Ising model on the square bilayer, with J₁, J₁′, W₁, W₂ and h

The infinite square bilayer consists of the integer points (x, y, z) with z = 0 or 1, with metric R² = x² + y² + z². Each site has a spin σ = ±1, and H = Σ J σᵢσⱼ + Σ W σᵢσⱼσₖ − Σ h σᵢ, counting each pair once, with couplings labelled by symmetry class. W₁ acts on every image of the right triangle (0,0,0), (1,0,0), (0,0,1) (4 per site). W₂ acts on every image of the right triangle (0,0,0), (1,0,0), (0,1,0) (4 per site).

class | R² | example | pairs per site
1 | 1 | (0,0,0) to (1,0,0), Δz = 0 | 2
1′ | 1 | (0,0,0) to (0,0,1), Δz = ±1 | 1/2

Bound the ground-state energy per site, E₀, for (J₁, J₁′, W₁, W₂, h) = (3, 2, −1, 1, 17), (3, −1, 1, 1, 3) and (3, −1, 1, 1, 10).

With spatial averages M = ⟨σ⟩, C = ⟨σᵢσⱼ⟩ and T = ⟨σᵢσⱼσₖ⟩, the energy per site is E = 2J₁C₁ + (1/2)J₁′C₁′ + 4W₁T₁ + 4W₂T₂ − hM. An inequality that holds in every state of a small cluster can be averaged over all the cluster's symmetry images. That makes it a linear constraint on these moments in any configuration, periodic or not. Below, a, b, c, … are the values on a cluster's sites, in order, and brackets give the classes of their pairs. Each step adds a constraint that the last optimum violates, and minimizes E again. The steps were picked from a wider search, with the final certificate known.

For (3, 2, −1, 1, 17), E = −17M + 6C₁ + C₁′ − 4T₁ + 4T₂. Term by term, E ≥ −32 at the moments (M, C₁, C₁′, T₁, T₂) = (1, −1, −1, 1, −1).
On the pair a (0,0,0), b (1,0,0) [in class 1], L₁ = ⟨(1−a)(1−b)⟩ = 1 − 2M + C₁ ≥ 0. It was −2 at the last optimum; now linear programming gives E ≥ −20 at (1, 1, −1, 1, −1).
On (0,0,0), (0,0,1) [in class 1′], L₂ = ⟨(1−a)(1−b)⟩ = 1 − 2M + C₁′ ≥ 0. It was −2; now E ≥ −18 at (1, 1, 1, 1, −1).
On the right triangle a (0,0,0), b (1,0,0), c (0,1,0), add these lines, whose means follow the arrows:
  −(b + c) → −2M
  −(ab + ac) → −2C₁
  2abc → 2T₂
Over 2³ states the least sum is −2, so L₃ = 1 − M − C₁ + T₂ ≥ 0. It was −2; now E ≥ −16 at (1/3, −1/3, −1/3, 1, −1).
On (0,0,0), (1,0,0), (0,0,1) [ab in class 1; abc in T₁], ⟨(1−a)(1−b)(1−c) + (1+a)(1+b)(1−c)⟩ = 2 − 2M + 2C₁ − 2T₁, so L₄ = 1 − M + C₁ − T₁ ≥ 0. It was −2/3; now E ≥ −40/3 at (1/3, −1/3, −1/3, 1/3, −1).
On the tetrahedron a (0,0,0), b (1,0,0), c (0,1,0), d (0,0,1), add:
  −(b + c) − 2(a + d) → −6M
  ab + ac → 2C₁
  2ad → 2C₁′
  −2(abd + acd) → −4T₁
  2abc → 2T₂
Over 2⁴ states the least sum is −4, so L₅ = 2 − 3M + C₁ + C₁′ − 2T₁ + T₂ ≥ 0. It was −4/3; now E ≥ −12 at (1/3, −1/3, 1, 1/3, −1).
On the square a (0,0,0), b (1,0,0), c (0,1,0), d (1,1,0), add:
  ab + ac + bd + cd → 4C₁
  2(abc + abd + acd + bcd) → 8T₂
Over 2⁴ states the least sum is −4, so L₆ = 1 + C₁ + 2T₂ ≥ 0. It was −4/3; now E ≥ −23/2 at (1/2, 0, 1, 1/2, −1/2).
The certificate is E + 23/2 = (39/8)L₁ + (5/4)L₃ + 2L₅ + (3/8)L₆ + (1 − C₁′), in which no term is negative. From above, a search of periodic cells suggests σ = −1 only at (0,0,0), (0,0,1), with periods (2,0,0), (0,2,0) (8-site cell). Per cell 8 of 16 and 0 of 4 pairs are antiparallel, which matches the optimum, so E₀ = −23/2.
Relative to the ordering energy (a uniformly random configuration’s energy minus this one’s), 23/2, the gap went 178%, 74%, 57%, 39%, 16%, 4.3%, 0, and dropping one constraint reopens it to 57% (L₁), 22% (L₃), 8.7% (L₅) or 4.3% (L₆). For general couplings the multipliers are (4J₁ + 20W₁ − 4W₂ + 3h)/8 on L₁, (4W₁ + 4W₂ + h − 4J₁)/4 on L₃, −2W₁ on L₅, (4J₁ + 4W₁ + 12W₂ − h)/8 on L₆ and (−J₁′ − 4W₁)/2 on (1 − C₁′). Varying h alone, the proof holds for 12 ≤ h ≤ 20. Above 20 the structure is beaten by σ = +1 everywhere, with moments (1, 1, 1, 1, 1).

For (3, −1, 1, 1, 3), E = −3M + 6C₁ − (1/2)C₁′ + 4T₁ + 4T₂. With L₁ to L₆, E ≥ −21/2 at (0, −1, 1, −1, 0).
On (0,0,0), (1,0,0), (0,0,1) [ac in class 1′; abc in T₁], ⟨(1−a)(1−b)(1+c) + (1+a)(1−b)(1−c)⟩ = 2 − 2M − 2C₁′ + 2T₁, so L₇ = 1 − M − C₁′ + T₁ ≥ 0. It was −1; now E ≥ −10 at (0, −1, 0, −1, 0).
On the square a (0,0,0), b (1,0,0), c (0,0,1), d (1,0,1), add:
  ab + cd → 2C₁
  abc + abd + acd + bcd → 4T₁
Over 2⁴ states the least sum is −2, so L₈ = 1 + C₁ + 2T₁ ≥ 0. It was −2; now E ≥ −13/2 at (0, −1, 1, 0, 0).
The certificate is E + 13/2 = (3/2)L₁ + 2L₆ + 2L₈ + (1/2)(1 + C₁) + (1/2)(1 − C₁′). Take σ = −1 only where x + y ≡ 0 mod 2 (4-site cell). Per cell 8 of 8 and 0 of 2 pairs are antiparallel, which matches the optimum, so E₀ = −13/2.
Relative to the ordering energy, 13/2, the gap went 62%, 54%, 0, and dropping one constraint reopens it to 9.2% (L₁), 62% (L₆) or 54% (L₈). As T₁ = (1/2)L₈ − (1/2)(1 + C₁), any configuration within ε of E₀ has −ε ≤ T₁ ≤ (1/4)ε.

For (3, −1, 1, 1, 10), E = −10M + 6C₁ − (1/2)C₁′ + 4T₁ + 4T₂. With L₁ to L₈, E ≥ −9 at (1/2, 0, 0, −1/2, −1/2).
The certificate is E + 9 = (33/8)L₁ + (5/4)L₃ + (11/8)L₆ + (1/2)L₇ + (7/4)L₈. Take σ = −1 only at (0,0,0), (1,1,1), with periods (2,0,0), (0,2,0) (8-site cell). Per cell 8 of 16 and 2 of 4 pairs are antiparallel, which matches the optimum, so E₀ = −9.
Relative to the ordering energy, 9, dropping one constraint reopens the gap to 26% (L₁), 20% (L₆), 5.6% (L₇) or 17% (L₈). Dropping just L₃ costs nothing. The simpler choice of σ = −1 only where x + y ≡ 0 mod 2 (4-site cell) has moments (0, −1, 1, 0, 0), so the certificate's nonzero term is L₃ = 2, and it lies (5/4)·2 = 5/2 above the lower bound.

The searches whose results were kept took 0.8 s.